Tangent bounds for a 3D quantum dot with 17 electrons (9 up, 8 down) at coupling 1/2

In the 3D continuum and in oscillator units, 17 electrons (9 up, 8 down) have H = Σ (pᵢ² + rᵢ²)/2 + Σ 1/(2rᵢⱼ), with 136 pairs. Bound the lowest energy E.

Final and intermediate bounds are rounded outwards (lower ones down, upper ones up), with their coefficients rounded in the safe direction. Gaps come from the printed bounds.

1. No repulsion. The shells hold 1, 3, 5 up and 1, 3, 4 down, with 24 quanta in all, so E ≥ 24 + 51/2 = 49.5.

2. One tangent. 1/r is convex in r², so 1/r ≥ 3/(2d) − r²/(2d³) for any d > 0, which leaves a solvable oscillator. The sum of rᵢⱼ² is the particle number times the sum of squared distances from the centre of mass, so only the relative modes soften, to a frequency Ω. Here Ω² = 1 − 8.5/d³ and the constant is 102/d. Filling shells, the relative modes give at least 48Ω. At and near the optimized d:
d = 2.5: Ω = √(1 − 8.5/2.5³) ≥ 0.6752 and E ≥ 3/2 + 48·0.6752 + 102/2.5 ≥ 74.70
d = 2.8: Ω = √(1 − 8.5/2.8³) ≥ 0.7828 and E ≥ 3/2 + 48·0.7828 + 102/2.8 ≥ 75.50
d = 3.5: Ω = √(1 − 8.5/3.5³) ≥ 0.8954 and E ≥ 3/2 + 48·0.8954 + 102/3.5 ≥ 73.62

3. Onsager's smearing. Smear each electron over a ball of radius 0.39R, which can only lower the repulsion, and add an opposite ball of charge 17 and radius R at their centre of mass. The field's energy is positive, a ball's own is 0.6Q²/radius, and the big one's potential at a distance s is at least 17(3R² − s²)/(2R³). So Σ 1/rᵢⱼ ≥ C/R − Σ rᵢⱼ²/(2R³), with C = 1.5·17² − 0.3·17²·0.39² − 0.6·17² − 0.6·17/0.39 ≥ 220.7, where step 2 had 204.
R = 2.7: Ω = √(1 − 8.5/2.7³) ≥ 0.7537 and E ≥ 3/2 + 48·0.7537 + 110.35/2.7 ≥ 78.54

4. A determinant. Fill the unit oscillator's orbitals, labelled by Cartesian quanta: (0,0,0) (1,0,0) (0,1,0) (0,0,1) (2,0,0) (1,1,0) (1,0,1) (0,1,1) (0,0,2) for spin up; (0,0,0) (1,0,0) (0,1,0) (0,0,1) (1,1,0) (1,0,1) (0,2,0) (0,1,1) for spin down. The pair distribution follows from the form factors ⟨a|e^(ik·r)|b⟩, quoted without e^(−x/2), where x = k²/2. Each mode contributes the Laguerre polynomial Lₙ(y) on the diagonal, and the squared modulus (m!/n!)y^(n−m)[Lₘ^(n−m)(y)]² between m < n quanta, with y half the square of that component of k.
Averaged over directions, the square of the diagonal form factors' sum is 289 − 272x + 87.8x² − 11.2x³ + 209x⁴/420.
Exchange removes the sum of all squared moduli, 9 + 61x²/15 − 24x³/35 + 8x⁴/45 (spin up) and 8 + 47x²/15 − 13x³/35 + 139x⁴/1260 (spin down).
Halving the rest, Σ⟨e^(ik·rᵢⱼ)⟩ = (136 − 136x + 40.3x² − 71x³/14 + 11x⁴/105)e^(−x). By Fourier transformation, xʲe^(−x) adds to ⟨rˢ⟩ the Gaussian's value times (−s/2)(1 − s/2)…(j − 1 − s/2).
In Σ⟨1/rᵢⱼ⟩ the powers of x count as 1, 1/2, 3/4, 15/8, … times √(2/π), which gives (136 − 68 + 30.225 − 1065/112 + 11/16)·√(2/π) ≤ 71.334.
No particle can lose a quantum, so the centre of mass is in its ground state, and the relative motion has the oscillator energy 24 + 24 = 48, half of it kinetic.

5. The upper bound. Stretching only the relative coordinates by t gives ⟨H⟩ ≤ 3/2 + 24/t² + 24t² + 35.667/t. At t = 1.17, E ≤ 82.38.

Result: 78.54 ≤ E ≤ 82.38. Relative to the trial energy's rise above step 1, 32.88, the gaps are 20.9% (one tangent) and 11.7% (Onsager). The trial state's pairs have an rms distance of 1.17·√(17·48/136) ≈ 2.87 and a mean 1/r of 0.448, where step 2's tangent at d = 2.8 credits them with 0.348.

The smearing and the same determinant at other couplings, with gaps relative to the upper bound's rise above 99/2:
Coupling 0.1: 55.649 ≤ 3/2 + 48·√(1 − 1.7/2.43³) + 22.07/2.43 ≤ E ≤ 3/2 + 24(1.04² + 1/1.04²) + 7.1334/1.04 ≤ 56.507, a gap of 12.2%
Coupling 0.3: 67.406 ≤ 3/2 + 48·√(1 − 5.1/2.6³) + 66.21/2.6 ≤ E ≤ 3/2 + 24(1.1² + 1/1.1²) + 21.4002/1.1 ≤ 69.830, a gap of 11.9%
Coupling 0.75: 91.75 ≤ 3/2 + 48·√(1 − 12.75/2.86³) + 165.525/2.86 ≤ E ≤ 3/2 + 24(1.24² + 1/1.24²) + 53.5005/1.24 ≤ 97.16, a gap of 11.4%
Coupling 1.25: 116.23 ≤ 3/2 + 48·√(1 − 21.25/3.14³) + 275.875/3.14 ≤ E ≤ 3/2 + 24(1.37² + 1/1.37²) + 89.1675/1.37 ≤ 124.42, a gap of 10.9%
Coupling 2.5: 169.87 ≤ 3/2 + 48·√(1 − 42.5/3.7³) + 551.75/3.7 ≤ E ≤ 3/2 + 24(1.63² + 1/1.63²) + 178.335/1.63 ≤ 183.71, a gap of 10.3%

Second case. 17 electrons (9 up, 8 down) have H = Σ (pᵢ² + rᵢ²)/2 + Σ 4/rᵢⱼ, with 136 pairs.

1. No repulsion. As in the last case.

2. One tangent. Here Ω² = 1 − 68/d³ and the constant is 816/d. Filling shells, the relative modes give at least 48Ω. At and near the optimized d:
d = 4.2: Ω = √(1 − 68/4.2³) ≥ 0.2866 and E ≥ 3/2 + 48·0.2866 + 816/4.2 ≥ 209.5
d = 5.3: Ω = √(1 − 68/5.3³) ≥ 0.7370 and E ≥ 3/2 + 48·0.7370 + 816/5.3 ≥ 190.8

3. Onsager's smearing. Smear each electron over a ball of radius 0.39R, which can only lower the repulsion, and add an opposite ball of charge 17 and radius R at their centre of mass. The field's energy is positive, a ball's own is 0.6Q²/radius, and the big one's potential at a distance s is at least 17(3R² − s²)/(2R³). So Σ 1/rᵢⱼ ≥ C/R − Σ rᵢⱼ²/(2R³), with C = 1.5·17² − 0.3·17²·0.39² − 0.6·17² − 0.6·17/0.39 ≥ 220.7, where step 2 had 204.
R = 4.2: Ω = √(1 − 68/4.2³) ≥ 0.2866 and E ≥ 3/2 + 48·0.2866 + 882.8/4.2 ≥ 225.4

4. A determinant. As in the last case.

5. The upper bound. Stretching only the relative coordinates by t gives ⟨H⟩ ≤ 3/2 + 24/t² + 24t² + 285.34/t. At t = 1.9, E ≤ 245.0.

Result: 225.4 ≤ E ≤ 245.0. Relative to the trial energy's rise above step 1, 195.5, the gaps are 18.2% (one tangent) and 10.0% (Onsager). The trial state's pairs have an rms distance of 1.9·√(17·48/136) ≈ 4.65 and a mean 1/r of 0.276, where step 2's tangent at d = 4.2 credits them with 0.211.

The smearing and the same determinant at other couplings, with gaps relative to the upper bound's rise above 99/2:
Coupling 0.8: 94.30 ≤ 3/2 + 48·√(1 − 13.6/2.9³) + 176.56/2.9 ≤ E ≤ 3/2 + 24(1.26² + 1/1.26²) + 57.0672/1.26 ≤ 100.02, a gap of 11.3%
Coupling 2.4: 165.88 ≤ 3/2 + 48·√(1 − 40.8/3.66³) + 529.68/3.66 ≤ E ≤ 3/2 + 24(1.6² + 1/1.6²) + 171.2016/1.6 ≤ 179.32, a gap of 10.4%
Coupling 6: 290.88 ≤ 3/2 + 48·√(1 − 102/4.77³) + 1324.2/4.77 ≤ E ≤ 3/2 + 24(2.1² + 1/2.1²) + 428.004/2.1 ≤ 316.60, a gap of 9.6%
Coupling 10: 404.1 ≤ 3/2 + 48·√(1 − 170/5.6³) + 2207/5.6 ≤ E ≤ 3/2 + 24(2.5² + 1/2.5²) + 713.34/2.5 ≤ 440.7, a gap of 9.4%
Coupling 20: 636.5 ≤ 3/2 + 48·√(1 − 340/7³) + 4414/7 ≤ E ≤ 3/2 + 24(3.1² + 1/3.1²) + 1426.68/3.1 ≤ 694.9, a gap of 9.0%